A donor with mass ratio 0.5 in a cavity of radius 3: a lower bound from the local energy, built term by term

An electron moves at distance r from a charge 1 fixed at the origin, and at distance ρ from the z axis. Its mass is 0.5 along z and 1 across, so throughout, the z terms of ∇² and of products of gradients are divided by 0.5. A hard wall confines it to r ≤ 3. E is the ground-state energy. In the crystal's effective atomic units
  H = −∇²/2 + V, with V = −1/r.
A large variational calculation gives E ≈ −0.208590 (computed). The task is to prove a lower bound without a basis set.

The configurations are 0 ≤ ρ ≤ r ≤ 3. The lowest state is unique and has no nodes, so it is a function of r and ρ. With Δ = ∇²,
  |∇r|² = 2 − ρ²/r², |∇ρ|² = 1, ∇r·∇ρ = ρ/r, Δr = 2/r + ρ²/r³, Δρ = 1/ρ.

The local energy of φ = exp(−S) is
  W = Hφ/φ = V + ΔS/2 − |∇S|²/2.
For any state ψ of this form, integration by parts gives ⟨ψ|H − W|ψ⟩ = ∫|∇ψ − ψ∇φ/φ|²/2 ≥ 0, so E ≥ inf W (Barta's inequality). Here S must be finite inside the region. It may have cusps, but no kink across a surface, which would add a delta function to W. W is concave in the coefficients of S, so optimizing them is a convex problem with one constraint for each configuration, and only a few constraints are active. Adding a multiple of f to S changes W at the rate Δf/2 − ∇S·∇f. It can raise the best bound by at most its coefficient times the sum of these rates, weighted by the active constraints' Lagrange multipliers. Limits are for ε → 0⁺. Where W diverges, the constraint is that its leading coefficient is not negative, and the rates are those of that coefficient. The rates use the printed coefficients. Multipliers and optimized values are only computed. The multipliers add up to 1, apart from those where W diverges, and negligible ones are left out. “Proved” means that W ≥ the bound, with its denominators cleared, was verified rigorously for all configurations by Bernstein subdivision. Proved bounds are rounded down, and the gaps and their percentages come from the bounds and E as printed.

Start with S = αr + β ln(9 − r²), for which
  W = (α − 1)/r + αρ²/(2r³) − 4β/(9 − r²) − 4βr²/(9 − r²)² + 2βρ²/(9 − r²)² − (α − 2βr/(9 − r²))² + ρ²(α − 2βr/(9 − r²))²/(2r²).
With β = 0 and α = 1, E ≥ −1 is proved, which leaves a gap of 0.79 to the computed E.
At the optimum, the active constraints are:
  (1) r = 1, ρ = 0 (along the axis): W = −α² + αβ/2 − β²/16 + α − 9β/16 − 1, multiplier 0.72
  (2) r = 2, ρ = 0 (along the axis): W = −α² + 1.6αβ − 0.64β² + 0.5α − 1.44β − 0.5, multiplier 0.28
  (3) r = ε, ρ = 0 (at the origin, along the axis): εW → α − 1, multiplier 1.1
Constraint (1) lies on ρ = 0, where
  W = (α − 1)/r − 4β/(9 − r²) − 4βr²/(9 − r²)² − (α − 2βr/(9 − r²))².

Each new term comes from a scan of simple ones, with constants sized from the variational wave function. Every candidate in turn is added, with all the coefficients roughly optimized, and one is picked by how much of the gap it closes, with a penalty for a long Δf. The other candidates shown are sampled afterwards, favouring those that gain, but leaving out any that beat it or nearly tie. Pairs of the candidates shown are tried too, though some may be skipped. A pair is kept only if it looks clearly better than those tried that include the term picked and have no tiny coefficient. The search also tries dropping a term that it added earlier, or changing any constant in it. These tries are reported only when they are adopted.

Round 1. About 60 candidates are tried for a term γf, including these:
  f = ρ⁴/r², Δf = 16ρ²/r² − 8ρ⁴/r⁴ − 8ρ⁶/r⁶.
  f = ρ³/(0.5 + r)², Δf = 9ρ/(0.5 + r)² − 16ρ³/(r(0.5 + r)³) − 2ρ⁵/(r³(0.5 + r)³) − 6ρ⁵/(r²(0.5 + r)⁴) + 12ρ³/(0.5 + r)⁴.
  f = rρ²/(0.5 + r), Δf = 2(4r⁴ + 6r²ρ² + ρ⁴ + 16r⁵ + 4r³ρ² + 6rρ⁴ + 16r⁶)/(r³(1 + 2r)³).
  f = ln(3 + ρ), Δf = 1/(ρ(3 + ρ)) − 1/(3 + ρ)². It makes εW → γ/6 at r = 1, ρ = ε, so γ ≥ 0.
  f = ρ³/(1 + r)², Δf = 9ρ/(1 + r)² − 16ρ³/(r(1 + r)³) − 2ρ⁵/(r³(1 + r)³) − 6ρ⁵/(r²(1 + r)⁴) + 12ρ³/(1 + r)⁴.
  f = rρ², Δf = 4r + 6ρ²/r + ρ⁴/r³.
With all the coefficients optimized again:
  f | rates at (1), (2), (3) | weighted sum | best γ | bound
  ρ⁴/r² | 0, 0, 0 | 0 | no gain (meaning under about 1% of what is left to gain)
  ρ³/(0.5 + r)² | 0, 0, 0 | 0 | no gain
  rρ²/(0.5 + r) | 1.3, 1.6, 0 | 1.4 | 0.13 | −0.84
  ln(3 + ρ) | +∞, +∞, +∞ | +∞ | 1.5 | −0.40
  ρ³/(1 + r)² | 0, 0, 0 | 0 | no gain
  rρ² | 2, 4, 0 | 2.6 | 0.039 | −0.91
Keep ln(3 + ρ), so that S = αr + β ln(9 − r²) + γ ln(3 + ρ).
With γ = 1.6, β = −0.66 and α = 0.51, E ≥ −0.41 is proved, which leaves a gap of 0.20.
At the optimum, the active constraints are:
  (1) r = 1.75, ρ = 1.06 (at 37° to the axis): multiplier 0.92
  (2) r = 0.1, ρ = 0.08 (at 53° to the axis): multiplier 0.08

Round 2. About 60 candidates are tried for a term δf, including these:
  f = ρ⁴/r².
  f = r², Δf = 8.
  f = r/(0.3 + ρ²), Δf = 2/(r(0.3 + ρ²)) + ρ²/(r³(0.3 + ρ²)) − 4r/(0.3 + ρ²)² − 4ρ²/(r(0.3 + ρ²)²) + 8rρ²/(0.3 + ρ²)³.
  f = r²ρ²/(2 + r²), Δf = 4(4r² + 16ρ² + 4r⁴ + 4ρ⁴ + r⁶)/(2 + r²)³.
  f = r²ρ²/(0.5 + r²), Δf = 8(r² + 4ρ² + 4r⁴ + 4ρ⁴ + 4r⁶)/(1 + 2r²)³.
With all the coefficients optimized again:
  f | rates at (1), (2) | weighted sum | best δ | bound
  ρ⁴/r² | 1.5, 2.3 | 1.6 | 0.026 | −0.368
  r² | −2.0, 3.8 | −1.5 | −0.040 | −0.362
  r/(0.3 + ρ²) | 1.4, 36 | 4.2 | 0.028 | −0.377
  r²ρ²/(2 + r²) | −0.16, 0.034 | −0.14 | no gain
  r²ρ²/(0.5 + r²) | −0.15, 0.13 | −0.13 | no gain
Keep r², so that S = αr + β ln(9 − r²) + γ ln(3 + ρ) + δr².
With δ = −0.04, γ = 1.3, β = −0.99 and α = 0.556, E ≥ −0.366 is proved, which leaves a gap of 0.16.
At the optimum, the active constraints are:
  (1) r = 0.7, ρ = 0.47 (at 42° to the axis): multiplier 0.81
  (2) r = 2.29, ρ = 1.12 (at 29° to the axis): multiplier 0.19
  (3) r = 1.4ε, ρ = ε (at the origin, at 46° to the axis): εW → 615α/686 + γ/6 − 5/7, multiplier 0.079

Round 3. About 60 candidates are tried for a term ηf, including these:
  f = r²/(5 + r²), Δf = 40(5 − r² + ρ²)/(5 + r²)³.
  f = ρ²/r, Δf = 4/r − 2ρ²/r³ − 3ρ⁴/r⁵.
  f = ρ³/r, Δf = 9ρ/r − 4ρ³/r³ − 3ρ⁵/r⁵.
  f = ρ⁴/r².
With all the coefficients optimized again:
  f | rates at (1), (2), (3) | weighted sum | best η | bound
  r²/(5 + r²) | 0.27, −0.62, 0 | 0.10 | no gain
  ρ²/r | 1.3, 0.37, 0.79 | 1.2 | 0.13 | −0.282
  ρ³/r | 1.7, 0.92, 0 | 1.6 | 0.040 | −0.313
  ρ⁴/r² | 2.1, 1.2, 0 | 1.9 | 0.032 | −0.309
Keep ρ²/r, so that S = αr + β ln(9 − r²) + γ ln(3 + ρ) + δr² + ηρ²/r.
With η = 0.13, δ = −0.063, γ = 0.4, β = −1 and α = 0.67, E ≥ −0.285 is proved, which leaves a gap of 0.076.
At the optimum, the active constraints are:
  (1) r = 1.55, ρ = 0.66 (at 25° to the axis): multiplier 0.68
  (2) r = 0.47, ρ = 0.47 (perpendicular to the axis): multiplier 0.32
  (3) r = 3 − ε, ρ = 1 (at the wall, at 19° to the axis): ε²W → −17β²/18 − 17β/18, multiplier 0.11
Constraint (2) lies on r = ρ, where
  W = (3α − η − 2)/(2ρ) + 4δ + γ/(2ρ(3 + ρ)) − γ/(2(3 + ρ)²) − 4β/(9 − ρ²) − 2βρ²/(9 − ρ²)² − (α + η + 2δρ + γ/(3 + ρ) − 2βρ/(9 − ρ²))²/2.

Round 4. Try other constants in the term ln(3 + ρ), written as ln(k + ρ):
  k = 0.5: −0.305
  k = 1: −0.297
  k = 10: −0.272
  k = 20: −0.269
Keep k = 20, so that S = αr + β ln(9 − r²) + γ ln(20 + ρ) + δr² + ηρ²/r.
With η = 0.12, δ = −0.064, γ = 2.8, β = −1 and α = 0.66, E ≥ −0.27 is proved, which leaves a gap of 0.061.
At the optimum, the active constraints are:
  (1) r = 1.49, ρ = 0.74 (at 30° to the axis): multiplier 0.71
  (2) r = 0.77, ρ = 0.77 (perpendicular to the axis): multiplier 0.29
  (3) r = ε, ρ = ε (at the origin, perpendicular to the axis): εW → 3α/2 + γ/40 − η/2 − 1, multiplier 0.26
  (4) r = 3 − ε, ρ = 1 (at the wall, at 19° to the axis): ε²W → −17β²/18 − 17β/18, multiplier 0.11

Round 5. About 60 candidates are tried for a term ζf, including these:
  f = rρ².
  f = ρ³/(3 + r)², Δf = 9ρ/(3 + r)² − 16ρ³/(r(3 + r)³) − 2ρ⁵/(r³(3 + r)³) − 6ρ⁵/(r²(3 + r)⁴) + 12ρ³/(3 + r)⁴.
  f = ρ⁴/(5 + r²), Δf = 16ρ²/(5 + r²) − 24ρ⁴/(5 + r²)² + 16r²ρ⁴/(5 + r²)³ − 8ρ⁶/(5 + r²)³.
  f = ρ⁴/(r³(3 + r)), Δf = 16ρ²/(r³(3 + r)) − 6ρ⁴/(r⁵(3 + r)) − 15ρ⁶/(r⁷(3 + r)) + 2ρ⁴/(r⁴(3 + r)²) − 7ρ⁶/(r⁶(3 + r)²) + 4ρ⁴/(r³(3 + r)³) − 2ρ⁶/(r⁵(3 + r)³).
  f = ρ³/r², Δf = 9ρ/r² − 4ρ³/r⁴ − 8ρ⁵/r⁶.
With all the coefficients optimized again:
  f | rates at (1), (2), (3), (4) | weighted sum | best ζ | bound
  rρ² | 1.7, 2.5, 0, 0 | 1.9 | 0.0079 | −0.2565
  ρ³/(3 + r)² | 0.10, 0.043, 0, 0 | 0.083 | 0.23 | −0.2571
  ρ⁴/(5 + r²) | 0.42, 0.41, 0, 0 | 0.42 | 0.027 | −0.2591
  ρ⁴/(r³(3 + r)) | 0.25, −1.2, −0.83, 0 | −0.39 | −0.080 | −0.2463
  ρ³/r² | 1.15, −2.95, −1.5, 0 | −0.43 | −0.068 | −0.2457
Keep ρ³/r², so that S = αr + β ln(9 − r²) + γ ln(20 + ρ) + δr² + ηρ²/r + ζρ³/r².
With ζ = −0.07, η = 0.27, δ = −0.062, γ = 0.06, β = −1 and α = 0.686, E ≥ −0.247 is proved, which leaves a gap of 0.038.

In all, S = 0.686r − ln(9 − r²) + 0.06 ln(20 + ρ) − 0.062r² + 0.27ρ²/r − 0.07ρ³/r²
gives E ≥ −0.247. The gap is 4.9% of the first one. Optimized, all the terms give −0.246, and leaving out one that was added earlier would give:
  without ln(20 + ρ): −0.246
  without r²: −0.336
  without ρ²/r: −0.291